Casimir bounds for spins 1 on a polyhedron of 4 triangles, 10 quadrilaterals and 1 hexagon

All 16 sites have spin s = 1. H = Σ J Sᵢ·Sⱼ over 29 bonds:
J = 1 on the path 1–2–…–16, 1–6, 1–8, 2–5, 3–12, 3–14, 4–11, 5–11, 6–10, 7–10, 8–15, 9–16, 10–16, 11–13, 13–16
Bound E₀, the lowest of its 4.3×10⁷ energies, by splitting H into solvable pieces.

Bounds are rounded outwards (lower ones down, upper ones up). Gaps, the slack and its shares come from the printed numbers.

If H is a sum of pieces, E₀ is at least the sum of their lowest eigenvalues. S(A) sums the spins on the sites A, so S(A)² = Σ s(s+1) + 2Σ Sᵢ·Sⱼ. Two such spins of sizes a and b, coupled to c (written a ⊗ b → c), have S(A)·S(B) = [c(c+1) − a(a+1) − b(b+1)]/2. Images are under the 4 symmetries generated by (1 2)(3 8)(4 7)(5 6)(9 12)(10 11)(13 16)(14 15) and (1 14)(2 15)(3 8)(4 9)(5 16)(6 13)(7 12)(10 11).

Minimizing each bond, E₀ ≥ −29×1×(1 + 1) = −58. That would need S₁₀·S(6,7,9,11,16) = −5×2 = −10, below its minimum −6.

A star is a site with some of its neighbours. A linear program shares the couplings among stars:
  0.5 S₁₀·S(6,7,9,11,16) ≥ −0.5×1×(5 + 1) = −3; likewise S₁₁·S(4,5,10,12,13)
  0.5 S₃·S(2,4,12,14) ≥ −0.5×1×(4 + 1) = −2.5; likewise S₈·S(1,7,9,15)
  0.5 S₅·S(2,4,6,11) ≥ −0.5×1×(4 + 1) = −2.5; likewise S₆·S(1,5,7,10), S₁₃·S(11,12,14,16) and S₁₆·S(9,10,13,15)
  0.5 S₁·S(2,6,8) ≥ −0.5×1×(3 + 1) = −2; likewise S₂·S(1,3,5), S₁₄·S(3,13,15) and S₁₅·S(8,14,16)
  0.5 S₄·S(3,5,11) ≥ −0.5×1×(3 + 1) = −2; likewise S₇·S(6,8,10), S₉·S(8,10,16) and S₁₂·S(3,11,13)
Pairs in several pieces get their full J: 2×0.5 = 1 on 1–2, 1–6, 1–8, 3–4, 4–5, 4–11, 5–6, 5–11, 10–11 (and pairs equivalent by symmetry). So E₀ ≥ −2×3 − 2×2.5 − 4×2.5 − 4×2 − 4×2 = −37. No weights do better: ⟨Sᵢ·Sⱼ⟩ = −2 on 1–2, 5–6; −1 on 1–6, 1–8, 4–5, 5–11, 10–11; −1.5 on 3–4, 4–11 (and images) obeys all such inequalities at this energy. But it makes S(4,5,11)² = 6 + 2×(−2×1 − 1.5) = −1, below its minimum 0.

Adding triangles:
  0.5 S₅·S(2,4,6,11) ≥ −0.5×1×(4 + 1) = −2.5; likewise S₆·S(1,5,7,10), S₁₃·S(11,12,14,16) and S₁₆·S(9,10,13,15)
  0.5 S₁·S(2,6,8) ≥ −0.5×1×(3 + 1) = −2; likewise S₂·S(1,3,5), S₁₄·S(3,13,15) and S₁₅·S(8,14,16)
  0.5 S₃·S(2,4,12) ≥ −0.5×1×(3 + 1) = −2; likewise S₃·S(4,12,14), S₈·S(1,7,9) and S₈·S(7,9,15)
  0.5 S₁₀·S(7,9,11) ≥ −0.5×1×(3 + 1) = −2; likewise S₁₁·S(4,10,12)
  0.25 S(4,5,11)² ≥ 0; likewise S(6,7,10)², S(9,10,16)² and S(11,12,13)²
Pairs in several pieces get their full J: 2×0.5 = 1 on 1–2, 1–6, 1–8, 3–4, 4–5, 4–11, 5–6, 5–11, 10–11 (and pairs equivalent by symmetry). Subtract the squares' s(s+1) terms, 3×2 = 6. So E₀ ≥ −4×2.5 − 4×2 − 4×2 − 2×2 − 6 = −36. Bicliques such as S(1,5)·S(2,6) gain nothing.

Any state's mean energy bounds E₀ from above. A collinear state with 2, 4, 6, 8, 10, 12, 14, 16 down frustrates 5–11, 6–10, 10–16, 11–13 and gives −25×1 + 4×1 = −21. In a coupled state Sᵢ acts as gᵢS(A) (projection theorem), with g = 1 at first. Joining A to B adds the energy K times the product S(A)·S(B), where K = Σ J gᵢgⱼ over the bonds between them:
  Align S(1,15) to 2: g = 1/2.
  Align S(2,4,6) to 3: g = 1/3.
  Align S(7,9,11) to 3: g = 1/3.
  Align S(12,14,16) to 3: g = 1/3.
  S(12,14,16) with S₁₃, 3 ⊗ 1 → 2: product (6 − 12 − 2)/2 = −4, K = 3×1×(1/3) = 1, energy −4; g scales by (12 − 4)/6 = 4/3 and −1/3.
  S(7,9,11) with S₁₀, 3 ⊗ 1 → 2: product (6 − 12 − 2)/2 = −4, K = 3×1×(1/3) = 1, energy −4; g scales by (12 − 4)/6 = 4/3 and −1/3.
  S(2,4,6) with S₅, 3 ⊗ 1 → 2: product (6 − 12 − 2)/2 = −4, K = 3×1×(1/3) = 1, energy −4; g scales by (12 − 4)/6 = 4/3 and −1/3.
  S(1,15) with S(7,9,10,11), 2 ⊗ 2 → 4: product (20 − 6 − 6)/2 = 4, K = 0, energy 0; g scales by 1/2 and 1/2.
  S(1,7,9,10,11,15) with S₈, 4 ⊗ 1 → 3: product (12 − 20 − 2)/2 = −5, K = 2×1×(1/4) + 2×1×(2/9) = 17/18, energy −85/18; g scales by (20 − 5)/12 = 5/4 and −1/4.
  S(1,7…11,15) with S₃, 3 ⊗ 1 → 4: product (20 − 12 − 2)/2 = 3, K = 0, energy 0; g scales by (12 + 3)/20 = 3/4 and 1/4.
  S(2,4,5,6) with S(12,13,14,16), 2 ⊗ 2 → 4: product (20 − 6 − 6)/2 = 4, K = 0, energy 0; g scales by 1/2 and 1/2.
  S(1,3,7…11,15) with S(2,4,5,6,12,13,14,16), 4 ⊗ 4 → 0: product (0 − 20 − 20)/2 = −20, K = 4×1×(2/9)×(15/64) + 4×1×(2/9)×(1/4) + 4×1×(5/24)×(2/9) + 2×1×(−5/32)×(2/9) + 2×1×(−1/6)×(5/24) = 103/216, energy −515/54.
So E₀ ≤ −3×4 − 85/18 − 515/54 = −709/27, with S = 0.

method | certified E₀ | relative gap to −28.910
29 bonds | ≥ −58.000 | 101%
+ 150 stars | ≥ −37.000 | 28%
+ 4 triangles | ≥ −36.000 | 25%
+ 10 bicliques | ≥ −36.000 | 25%
+ mixtures of S(A)², S(B)², S(A)·S(B) on pairs, ≤ 6 connected sites, stars or bicliques (0.5 s) | ≥ −32.279 | 12%
SDP, ⟨O†O⟩ ≥ 0 for O linear in the spins (37 moments, <0.1 s) | ≥ −44.968 | 56%
SDP, O quadratic (1931 moments, 5 s) | ≥ −29.652 | 2.6%
collinear | ≤ −21.000 | 27%
coupled | ≤ −26.259 | 9.2%
matrix-product state (80 multiplets kept, S = 0, 3 s) | ≤ −28.910 | 0

Uncertified ⟨Sᵢ·Sⱼ⟩, averaged over images, in the matrix-product state (coupled state in brackets): −1.317 (−1.042) on 1–2, −1.281 (−1.188) on 1–6, −1.094 (−1.181) on 1–8, −1.233 (−1.111) on 3–4, −1.000 (−1.130) on 4–5, −0.772 (−1.130) on 4–11, −1.283 (−1.333) on 5–6, −0.197 (0.694) on 5–11, −1.406 (−1.333) on 10–11. The last split's slack, −28.91 + 36 = 7.09, divides among its pieces by how far their means in that state (from unrounded correlations) exceed their minima:
piece | mean | minimum | share with images
0.5 S₅·S(2,4,6,11) | −1.88 | −2.5 | 35%
0.25 S(4,5,11)² | 0.515 | 0 | 29%
0.5 S₁₀·S(7,9,11) | −1.47 | −2 | 15%
0.5 S₃·S(2,4,12) | −1.78 | −2 | 12%
0.5 S₁·S(2,6,8) | −1.846 | −2 | 9%